13 repelling beads joined by 18 springs

Classical beads a to m move in a plane. Each of the springs ab, ac, ai, bc, bd, de, dl, ef, eg, fg, fh, hi, hj, ij, jk, kl, km, lm has the energy r²/2, and each of the 78 pairs of beads adds 1/r, r being their distance. Springs can cross. Enclose the lowest energy E₀.

Bounds are rounded outwards (lower ones down, upper ones up), the best c down, and energies in other dimensions up. Unless stated otherwise, gaps come from the printed bounds.

For any w > 0, 1/r ≥ m(w) − wr²/2 with m = (3/2)w^(1/3), and equality at w = 1/r³. Giving each pair a weight w leaves Σ m(w) plus a quadratic form in the positions, with the matrix Ω = L − L(w), where L is the springs' graph Laplacian and L(w) that of the weights. So Ω ⪰ 0 proves E₀ ≥ Σ m(w).

Equal weights. The degrees are 3, 3, 2, 3, 3, 3, 2, 3, 3, 3, 3, 3, 2, and det(λ − L) = λ(λ − 3)²(λ³ − 9λ² + 22λ − 9)²(λ⁴ − 12λ³ + 49λ² − 78λ + 39). Its lowest nonzero root, 0.5091, must cover the eigenvalue 13w of L(w), so w = 0.03916 (rounded down) and E₀ ≥ 39.73.

Paths. There are 18, 21, 30, 9 pairs at graph distances D = 1, 2, 3, 4. Try w = c/D³. By Cauchy–Schwarz a pair's r² is at most D times the sum of r² along a shortest path, so it loads each spring there by c/D², shared equally among such paths. The loads, divided by c, are
bd de dl: 1 + 4/4 + 9/9 + 4/16 = 3.25
ai fh jk: 1 + 4/4 + 7/9 + 2/16 = 2.9028
ab ef hi hj ij kl: 1 + 2/4 + 5/9 + 1/16 = 2.1181
bc eg lm: 1 + 1/4 + 2/9 + 3/16 = 1.6597
ac fg km: 1 + 1/4 + 2/9 + 1/16 = 1.5347
Loads up to 1 keep Ω ⪰ 0, so c ≈ 0.3077. The unrounded c gives m ≈ 1.0127, 0.5063, 0.3376, 0.2532 and E₀ ≥ 41.26. Testing Ω directly allows c = 0.4513, for 46.88.

Free weights. E is convex in the Gram matrix of the beads, so its minimum in 12 dimensions is easy to find, and its unrounded distances give the best w, here rounded down.
pairs | D | r | w | m | r in 2D
ab ef kl | 1 | 1.230 | 0.536 | 1.2185 | 1.02–1.21
ac fg km | 1 | 1.142 | 0.671 | 1.3132 | 1.08–1.25
ai fh jk | 1 | 1.569 | 0.258 | 0.9549 | 1.36–2.01
bc eg lm | 1 | 1.163 | 0.635 | 1.2893 | 1.06–1.26
bd de dl | 1 | 1.644 | 0.225 | 0.9123 | 1.34–2.23
hi hj ij | 1 | 1.279 | 0.477 | 1.1720 | 1.20–1.30
ad df dk | 2 | 2.473 | 0.0661 | 0.6065 | 1.30–3.10
ah aj fi fj hk ik | 2 | 2.600 | 0.0568 | 0.5766 | 1.88–3.23
be bl el | 2 | 2.783 | 0.0464 | 0.5390 | 2.73–3.63
bi eh jl | 2 | 2.358 | 0.0762 | 0.6359 | 1.85–2.60
cd dg dm | 2 | 2.805 | 0.0453 | 0.5347 | 2.25–3.49
ci gh jm | 2 | 2.706 | 0.0504 | 0.5541 | 2.40–3.25
ae al bf bk ek fl | 3 | 3.297 | 0.0279 | 0.4549 | 1.80–4.14
af ak fk | 3 | 3.361 | 0.0263 | 0.4461 | 2.97–3.98
bg bm ce cl em gl | 3 | 3.801 | 0.0182 | 0.3946 | 2.92–4.82
bh bj ei ej hl il | 3 | 3.020 | 0.0363 | 0.4967 | 1.50–3.78
ch cj gi gj hm im | 3 | 3.653 | 0.0205 | 0.4105 | 2.58–4.41
dh di dj | 3 | 2.646 | 0.0539 | 0.5666 | 1.42–2.63
ag am cf ck fm gk | 4 | 4.138 | 0.0141 | 0.3624 | 2.93–4.99
cg cm gm | 4 | 4.706 | 0.00959 | 0.3187 | 3.87–5.79
Ω has the diagonal 1.219, 1.27, 0.474, 1.829, 1.27, 1.219, 0.474, 1.38, 1.38, 1.38, 1.219, 1.27, 0.474, and exact elimination finds only the positive pivots 1.22, 1.09, 0.165, 0.859, 0.755, 1.01, 0.1, 0.125, 0.02, 0.165, 0.01, 0.007. So E₀ ≥ 49.35. Weights of 14 digits (0.01 s) give 49.37, and with the best of 150 descents in 2D,
49.37 ≤ E₀ ≤ 51.58.

Relative to the upper bound, the gap is 23% with equal weights, 20% with paths, 9.1% with the best c and 4.3% with free weights. The relaxed optimum spans 3 dimensions (numerically), with Σx² = 21.4, 21.4, 10.1 along its principal axes. The trial has Σx² = 33.6, 22.5. Of the gap, from unrounded values, 17.1% is the quadratic form Ω, and the tangents lose 82.9%, led by the rows of bh (13.7%), ad (11.4%) and ae (9.4%). The best energies found in 1D (72.92) and in 3D (49.38) obey the same bound.